Ising model on the breathing square lattice, with J₁, J₂, J₃, W and h

The infinite breathing square lattice has sites (0,0), (3,0), (0,3), (3,3), repeated with periods (7,0) and (0,7), with metric R² = x² + y². Each site has a spin σ = ±1, and H = Σ J σᵢσⱼ + Σ W σᵢσⱼσₖ − Σ h σᵢ, counting each pair once, with couplings labelled by symmetry class. W acts on every image of the right triangle (−4,0), (0,0), (0,3) (2 per site).

class | R² | example | pairs per site
1 | 9 | (0,0) to (3,0) | 1
2 | 16 | (−4,0) to (0,0) | 1
3 | 18 | (0,0) to (3,3) | 1/2

Bound the ground-state energy per site, E₀, for (J₁, J₂, J₃, W, h) = (3, −1, 2, −1, 3), (5, 1, 5, −2, 2) and (−4, 2, −2, 1, 1).

With spatial averages M = ⟨σ⟩, C = ⟨σᵢσⱼ⟩ and T = ⟨σᵢσⱼσₖ⟩, the energy per site is E = J₁C₁ + J₂C₂ + (1/2)J₃C₃ + 2WT − hM. An inequality that holds in every state of a small cluster can be averaged over all the cluster's symmetry images. That makes it a linear constraint on these moments in any configuration, periodic or not. Below, a, b, c, … are the values on a cluster's sites, in order, and brackets give the classes of their pairs. Each step adds a constraint that the last optimum violates, and minimizes E again. The steps were picked from a wider search, with the final certificate known.

For (3, −1, 2, −1, 3), E = −3M + 3C₁ − C₂ + C₃ − 2T. Term by term, E ≥ −10 at the moments (M, C₁, C₂, C₃, T) = (1, −1, 1, −1, 1).
On the pair a (0,0), b (3,0) [in class 1], L₁ = ⟨(1−a)(1−b)⟩ = 1 − 2M + C₁ ≥ 0. It was −2 at the last optimum; now linear programming gives E ≥ −7 at (0, −1, 1, −1, 1).
On the right triangle a (0,0), b (3,0), c (0,3) [ab, ac in class 1; bc in 3], ⟨(a+b+c)²⟩ = 3 + 4C₁ + 2C₃ ≥ 1, as the sum is odd, so L₂ = 1 + 2C₁ + C₃ ≥ 0. It was −2; now E ≥ −11/2 at (1/2, 0, 1, −1, 1).
On (0,0), (3,3) [in class 3], L₃ = ⟨(1−a)(1−b)⟩ = 1 − 2M + C₃ ≥ 0. It was −1; now E ≥ −16/3 at (1/3, −1/3, 1, −1/3, 1).
On (−4,0), (0,0), (0,3) [bc in class 1; abc in T], ⟨(1−a)(1−b)(1−c) + (1−a)(1+b)(1+c)⟩ = 2 − 2M + 2C₁ − 2T, so L₄ = 1 − M + C₁ − T ≥ 0. It was −2/3; now E ≥ −4 at (1/3, −1/3, 1, −1/3, 1/3).
On the square a (0,0), b (3,0), c (0,3), d (3,3) [ab, ac, bd, cd in 1; ad, bc in 3], ⟨(a+b+c+d−1)²⟩ = 5 − 8M + 8C₁ + 4C₃ ≥ 1, so L₅ = 1 − 2M + 2C₁ + C₃ ≥ 0. It was −2/3, but (0, 0, 1, −1, 1) still reaches −4.
On (−4,0), (0,0), (0,3) [ab in class 2; abc in T], ⟨(1−a)(1+b)(1+c) + (1+a)(1−b)(1+c)⟩ = 2 + 2M − 2C₂ − 2T, so L₆ = 1 + M − C₂ − T ≥ 0. It was −1; now E ≥ −7/2 at (1/2, 0, 1, 0, 1/2).
The certificate is E + 7/2 = (1/4)L₃ + (3/2)L₄ + (3/4)L₅ + (1/2)L₆ + (1/2)(1 − C₂), in which no term is negative. From above, a search of periodic cells suggests σ = −1 only at (−4,−4), (0,−4), (−4,0), (0,0), with periods (14,0), (0,14) (16-site cell). Per cell 8 of 16, 0 of 16 and 4 of 8 pairs are antiparallel, which matches the optimum, so E₀ = −7/2.
Relative to the ordering energy (a uniformly random configuration’s energy minus this one’s), 7/2, the gap went 186%, 100%, 57%, 52%, 14%, 14%, 0, and dropping one constraint reopens it to 14% (L₃), 14% (L₄), 14% (L₅) or 14% (L₆). The simpler choice of σ = −1 only where x + y ≡ 0 mod 2 (8-site cell) has moments (0, −1, 1, 1, 0), so the certificate's nonzero term is L₃ = 2, and it lies (1/4)·2 = 1/2 above the lower bound.

For (5, 1, 5, −2, 2), E = −2M + 5C₁ + C₂ + (5/2)C₃ − 4T. With L₁ to L₆, E ≥ −15/2 at (0, 0, −1, −1, 1).
On the rectangle a (−4,0), b (0,0), c (−4,3), d (0,3), add these lines, whose means follow the arrows:
  ab + cd → 2C₂
  −(abc + abd + acd + bcd) → −4T
Over 2⁴ states the least sum is −2, so L₇ = 1 + C₂ − 2T ≥ 0. It was −2; now E ≥ −29/6 at (0, −1/3, 1/3, −1/3, 2/3).
On the sites of L₇, add:
  ac + bd → 2C₁
  −(abc + abd + acd + bcd) → −4T
Over 2⁴ states the least sum is −2, so L₈ = 1 + C₁ − 2T ≥ 0. It was −2/3; now E ≥ −9/2 at (0, 0, 0, −1, 1/2).
The certificate is E + 9/2 = L₂ + L₅ + L₇ + L₈ + (1/2)(1 + C₃). Take σ = −1 only where 3x + y ≡ 0, 2, 3, 5, 7, 16, 17, 26 mod 28 (16-site cell). Per cell 8 of 16, 8 of 16 and 8 of 8 pairs are antiparallel, which matches the optimum, so E₀ = −9/2.
Relative to the ordering energy, 9/2, the gap went 67%, 7.4%, 0, and dropping one constraint reopens it to 44% (L₂), 7.4% (L₅), 22% (L₇) or 7.4% (L₈). For general couplings the multipliers are (J₁ + J₂ + W − h)/2 on L₂, h/2 on L₅, J₂ on L₇, −J₂ − W on L₈ and (J₃ − J₁ − J₂ − W)/2 on (1 + C₃). Varying h alone, the proof holds for 0 ≤ h ≤ 4.

For (−4, 2, −2, 1, 1), E = −M − 4C₁ + 2C₂ − C₃ + 2T. With L₁ to L₈, E ≥ −10 at (1, 1, −1, 1, −1).
On (−4,0), (0,0) [in class 2], L₉ = ⟨(1−a)(1−b)⟩ = 1 − 2M + C₂ ≥ 0. It was −2; now E ≥ −9 at (0, 1, −1, 1, −1).
On the sites of L₄, ⟨(1−a)(1−b)(1+c) + (1−a)(1+b)(1−c)⟩ = 2 − 2M − 2C₁ + 2T, so L₁₀ = 1 − M − C₁ + T ≥ 0. It was −1; now E ≥ −8 at (−1, 1, −1, 1, −1).
On the sites of L₉, L₁₁ = ⟨(1+a)(1+b)⟩ = 1 + 2M + C₂ ≥ 0. It was −2; now E ≥ −7 at (0, 1, −1, 1, 0).
The certificate is E + 7 = 2L₁₀ + (1/2)L₁₁ + 2(1 − C₁) + (3/2)(1 + C₂) + (1 − C₃). Take σ = −1 only where x + y ≡ 0, 3, 6 mod 14 (8-site cell). Per cell 0 of 8, 8 of 8 and 0 of 4 pairs are antiparallel, which matches the optimum, so E₀ = −7.
Relative to the ordering energy, 7, the gap went 43%, 29%, 14%, 0, and dropping one constraint reopens it to 29% (L₁₀) or 14% (L₁₁). For general couplings the multipliers are 2W on L₁₀, (2W − h)/2 on L₁₁, −J₁ − 2W on (1 − C₁), (2J₂ − 2W + h)/2 on (1 + C₂) and −J₃/2 on (1 − C₃). Varying h alone, the proof holds for −2 ≤ h ≤ 2.

The searches whose results were kept took 0.6 s.